Proving Temple's hypothesis for ¹A₁, ³A₁ and ³B₂ in HeH₅⁵⁺ (triangle with its midpoints, R = 2 bohr)

Two electrons move in the continuum around fixed nuclei: H(1), H(2) and H(3) form an equilateral triangle of side 2R, and He, H(4) and H(5) are the midpoints of the sides opposite them, in that order, where R = 2. In atomic units Ĥ = h₁ + h₂ + 1/r₁₂, with h = −∇²/2 − 1/r_H(1) − 1/r_H(2) − 1/r_H(3) − 2/r_He − 1/r_H(4) − 1/r_H(5). Energies omit the nuclear repulsion, 5·1/2 + 4·2/2 + 2·1/3.464 + 2/3.464 + 3·1/4 ≈ 8.405. The point group is C2v, with H(1) at (0, 0, 2.47), H(2) at (0, 2.00, −0.99), He at (0, 0, −0.99) and H(4) at (0, −1.00, 0.74) and the others placed by symmetry. In each of the sectors ¹A₁ (totally symmetric), ³A₁ and ³B₂ (transforming like y), the levels are E₀ ≤ E₁ ≤ …, with each multiplet counted once. How much repulsion must a bound on E₁ keep for Temple's inequality to bound E₀?

Bounds are rounded outwards (lower ones and ρ down, upper ones up). Gaps and widths come from the printed numbers, and the gaps are rounded up.

For a normalized ψ of K symmetrized correlated Gaussians, λ = ⟨Ĥ⟩ is an upper bound and r = (Ĥ − λ)ψ is the residual. If λ < ρ ≤ E₁, then (Ĥ − E₀)(Ĥ − ρ) ≥ 0, which gives Temple's E₀ ≥ λ − ‖r‖²/(ρ − λ). Even with half its kinetic energy, h is certified to stay above −7.6. So with T the electrons' kinetic energy and any s > 0, Ĥ + c ≥ (T + s)/2 for c = 15.2 + s/2. Dividing the product by Ĥ + c discounts the residual's short wavelengths, and gives the weighted bound E₀ ≥ λ − μ(ρ + c)/(ρ − λ) for a certified μ ≥ 2⟨r|(T + s)⁻¹|r⟩. Both norms are rounded up far enough to cover the rounding of λ.

The states of h below −1.25 are counted by the eigenvalues above 1 of its Birman–Schwinger kernel. Expanding that in 1710 Sturmians, with a bound on the rest, shows that eigenvalue number 24 is at most 0.967, so there are only 23: 10×a₁ + 6×b₂ + 5×b₁ + 2×a₂. Gaussian orbitals |i⟩ approximate those, and b₁ + a₂ + 4×a₁ + 2×b₂ more, marked °, allow for correlation. Bounds on their residuals prove h ≥ Σ eᵢ|i⟩⟨i| − 1.25(1 − P), where P projects on all 31. These are the main ones used below, with their radius about the centre of charge, their mean inverse distance from each kind of centre (which shows where they sit) and their e:

orbital | √⟨r²⟩ | ⟨1/r_H(1)⟩ | ⟨1/r_H(2)⟩ | ⟨1/r_He⟩ | ⟨1/r_H(4)⟩ | e
1a₁ | 1.23 | 0.31 | 0.50 | 1.91 | 0.55 | −4.338
2a₁ | 1.57 | 0.56 | 0.39 | 0.72 | 0.88 | −3.264
1b₂ | 1.83 | 0.35 | 0.60 | 0.60 | 0.69 | −3.034
3a₁ | 2.33 | 0.39 | 0.71 | 0.61 | 0.45 | −2.553
2b₂ | 2.2 | 0.39 | 0.55 | 0.50 | 0.70 | −2.388
4a₁ | 2.4 | 0.89 | 0.36 | 0.49 | 0.52 | −2.368
5a₁ | 2.7 | 0.34 | 0.41 | 0.58 | 0.38 | −1.907
3b₂ | 2.9 | 0.30 | 0.46 | 0.49 | 0.43 | −1.772
7a₁ | 2.7 | 0.45 | 0.40 | 0.45 | 0.50 | −1.720
4b₂ | 3.0 | 0.39 | 0.39 | 0.40 | 0.40 | −1.555
8a₁ | 3.4 | 0.36 | 0.35 | 0.42 | 0.38 | −1.413
5b₂ | 3.4 | 0.29 | 0.36 | 0.36 | 0.41 | −1.372
6b₂ | 3.7 | 0.28 | 0.35 | 0.33 | 0.33 | −1.347
14a₁° | 2.7 | 0.49 | 0.54 | 1.14 | 0.48 | −0.742

Without repulsion a configuration has its bare energy, the sum of its e. A state with an electron outside P is only known to lie above −4.338 − 1.25 = −5.588, a ceiling on every bound from these orbitals. Bazley's projection restores part of the repulsion: by Cauchy–Schwarz, 1/r₁₂ is at least the operator that is (Q r₁₂ Q)⁻¹ on a set Q of configurations and 0 elsewhere, so that replacement lowers every level. A bound is set either by an eigenvalue of the matrix inside Q or by something left outside. Q starts from the lowest two configurations. Each later step adds the lowest one outside if that holds the bound down, and otherwise the one that gains most at that step. The first few give a certificate: with their bare energies D on a diagonal and a rounded matrix M ≥ Q r₁₂ Q, completing squares in D + M⁻¹ − x leaves as many negative ones as there are eigenvalues below x. That is done with the exact M⁻¹ and shown rounded, without terms under 0.0005, and rounding M and x can leave it a little below the table's row for the same configurations. The conclusions use each table's last row, and not these short certificates. Each table also shows how far below λ the two bounds on E₀ fall with that ρ, rounded up.

¹A₁ has 14·15/2 (a₁⊗a₁) + 8·9/2 (b₂⊗b₂) + 6·7/2 (b₁⊗b₁) + 3·4/2 (a₂⊗a₂) = 168 configurations. With K = 128 (39 s), λ = −7.65801, ‖r‖² = 0.221, s = 5, c = 17.7 and μ = 6.81×10⁻⁵.

added to Q | its bare energy | ρ set by | ρ | ρ − λ | Temple gap | weighted gap
nothing |  | 1a₁ 2a₁ | −7.602 | 0.05601 | 3.95 | 0.01228
(1a₁)² | −4.338 − 4.338 = −8.676 | 1a₁ 2a₁ | −7.602 | 0.05601 | 3.95 | 0.01228
1a₁ 2a₁ | −4.338 − 3.264 = −7.602 | Q's matrix | −7.032 | 0.62601 | 0.354 | 0.00117
1a₁ 4a₁ | −4.338 − 2.368 = −6.706 | Q's matrix | −7.019 | 0.63901 | 0.346 | 0.00114
1a₁ 7a₁ | −4.338 − 1.720 = −6.058 | Q's matrix | −7.012 | 0.64601 | 0.343 | 0.00113
2a₁ 3a₁ | −3.264 − 2.553 = −5.817 | Q's matrix | −7.008 | 0.65001 | 0.340 | 0.00113
1a₁ 14a₁° | −4.338 − 0.742 = −5.080 | Q's matrix | −7.005 | 0.65301 | 0.339 | 0.00112
all 168 |  | Q's matrix | −6.964 | 0.69401 | 0.319 | 0.00106

Dropping the repulsion already gives ρ > λ. For the first three, with x = −7.02:

rows of M | rows of M⁻¹, to four decimals | diagonal of D + M⁻¹ − x
1.159  −0.314  0.102 | 0.9026  0.1452  −0.0053 | −0.7534
−0.314  1.932  −0.535 | 0.1452  0.5710  0.1077 | −0.0110
0.102  −0.535  2.699 | −0.0053  0.1077  0.3921 | 0.7061

The quadratic form is about −0.753(v₁ − 0.193v₂ + 0.007v₃)² + 0.706(v₃ + 0.151v₂)² + 0.0009v₂². Outside Q nothing is below 1a₁ 3a₁ at −6.891, so E₁ ≥ −7.02, against the table's −7.019.

³A₁ has 14·13/2 (a₁⊗a₁) + 8·7/2 (b₂⊗b₂) + 6·5/2 (b₁⊗b₁) + 3·2/2 (a₂⊗a₂) = 137 configurations. With K = 128 (39 s), λ = −7.10414, ‖r‖² = 0.253, s = 5, c = 17.7 and μ = 9.32×10⁻⁵.

added to Q | its bare energy | ρ set by | ρ | ρ − λ | Temple gap | weighted gap
nothing |  | 1a₁ 3a₁ | −6.891 | 0.21314 | 1.19 | 0.00473
1a₁ 2a₁ | −4.338 − 3.264 = −7.602 | 1a₁ 3a₁ | −6.891 | 0.21314 | 1.19 | 0.00473
1a₁ 3a₁ | −4.338 − 2.553 = −6.891 | 1a₁ 4a₁ | −6.706 | 0.39814 | 0.636 | 0.00258
1a₁ 4a₁ | −4.338 − 2.368 = −6.706 | Q's matrix | −6.468 | 0.63614 | 0.398 | 0.00165
1a₁ 8a₁ | −4.338 − 1.413 = −5.751 | Q's matrix | −6.461 | 0.64314 | 0.394 | 0.00163
1a₁ 14a₁° | −4.338 − 0.742 = −5.080 | Q's matrix | −6.458 | 0.64614 | 0.392 | 0.00163
1b₂ 3b₂ | −3.034 − 1.772 = −4.806 | Q's matrix | −6.456 | 0.64814 | 0.391 | 0.00162
all 137 |  | Q's matrix | −6.443 | 0.66114 | 0.383 | 0.00159

Dropping the repulsion already gives ρ > λ. For the first three, with x = −6.47:

rows of M | rows of M⁻¹, to four decimals | diagonal of D + M⁻¹ − x
2.21  −0.14  −0.42 | 0.4668  0.0208  0.0682 | −0.6652
−0.14  2.36  0.24 | 0.0208  0.4284  −0.0336 | 0.0074
−0.42  0.24  2.80 | 0.0682  −0.0336  0.3703 | 0.1343

The quadratic form is about −0.665(v₁ − 0.031v₂ − 0.103v₃)² + 0.141(v₃ − 0.223v₂)² + 0.0010v₂². Outside Q nothing is below 1a₁ 5a₁ at −6.245, so E₁ ≥ −6.47, against the table's −6.468.

³B₂ has 14·8 (a₁⊗b₂) + 6·3 (b₁⊗a₂) = 130 configurations. With K = 128 (40 s), λ = −6.85296, ‖r‖² = 0.212, s = 5, c = 17.7 and μ = 0.000103.

added to Q | its bare energy | ρ set by | ρ | ρ − λ | Temple gap | weighted gap
nothing |  | 1a₁ 2b₂ | −6.726 | 0.12696 | 1.67 | 0.00891
1a₁ 1b₂ | −4.338 − 3.034 = −7.372 | 1a₁ 2b₂ | −6.726 | 0.12696 | 1.67 | 0.00891
1a₁ 2b₂ | −4.338 − 2.388 = −6.726 | 2a₁ 1b₂ | −6.298 | 0.55496 | 0.383 | 0.00212
2a₁ 1b₂ | −3.264 − 3.034 = −6.298 | Q's matrix | −6.297 | 0.55596 | 0.382 | 0.00212
1a₁ 6b₂ | −4.338 − 1.347 = −5.685 | Q's matrix | −6.293 | 0.55996 | 0.379 | 0.00210
1a₁ 4b₂ | −4.338 − 1.555 = −5.893 | Q's matrix | −6.291 | 0.56196 | 0.378 | 0.00210
1a₁ 5b₂ | −4.338 − 1.372 = −5.710 | Q's matrix | −6.289 | 0.56396 | 0.376 | 0.00209
all 130 |  | Q's matrix | −6.273 | 0.57996 | 0.366 | 0.00203

Dropping the repulsion already gives ρ > λ. For the first three, with x = −6.3:

rows of M | rows of M⁻¹, to four decimals | diagonal of D + M⁻¹ − x
2.13  −0.10  −0.15 | 0.4725  0.0207  0.0290 | −0.5995
−0.10  2.35  −0.05 | 0.0207  0.4266  0.0099 | 0.0006
−0.15  −0.05  2.48 | 0.0290  0.0099  0.4052 | 0.4072

The quadratic form is about −0.600(v₁ − 0.035v₂ − 0.048v₃)² + 0.409(v₃ + 0.027v₂)² + 0.0011v₂². Outside Q nothing is below 1a₁ 3b₂ at −6.110, so E₁ ≥ −6.3, against the table's −6.297.

Below, E₀ is enclosed by λ and the smallest gap. Separate Ritz calculations bound E₁ from above. The width of E₀'s enclosure is given relative to the ionization energy (the ion's ground energy, from a separate trial function, less this level's upper bound: −4.336 + 7.658 = 3.322 for ¹A₁, −4.336 + 7.104 = 2.768 for ³A₁, −4.336 + 6.852 = 2.516 for ³B₂).

sector | leading configurations of E₀ → E₁ (uncertified) | E₀ | width | E₁ | E₁ − E₀
¹A₁ | (1a₁)² (88%) → 1a₁ 2a₁ (81%) | [−7.65907, −7.65801] | 0.032% | [−6.964, −6.915] | [0.694, 0.745]
³A₁ | 1a₁ 2a₁ (98%) → 1a₁ 3a₁ (92%) | [−7.10573, −7.10414] | 0.057% | [−6.443, −6.425] | [0.661, 0.681]
³B₂ | 1a₁ 1b₂ (98%) → 1a₁ 2b₂ (98%) | [−6.85499, −6.85296] | 0.081% | [−6.273, −6.253] | [0.579, 0.602]

The second Ritz value of ψ's Gaussians, −6.400 in ³A₁ and −6.249 in ³B₂, is above E₁ and would be a false ρ. The lowest triplet is ³A₁, as the same methods give ³B₂ ≥ −6.85499, ³B₁ ≥ −6.303 and ³A₂ ≥ −5.794.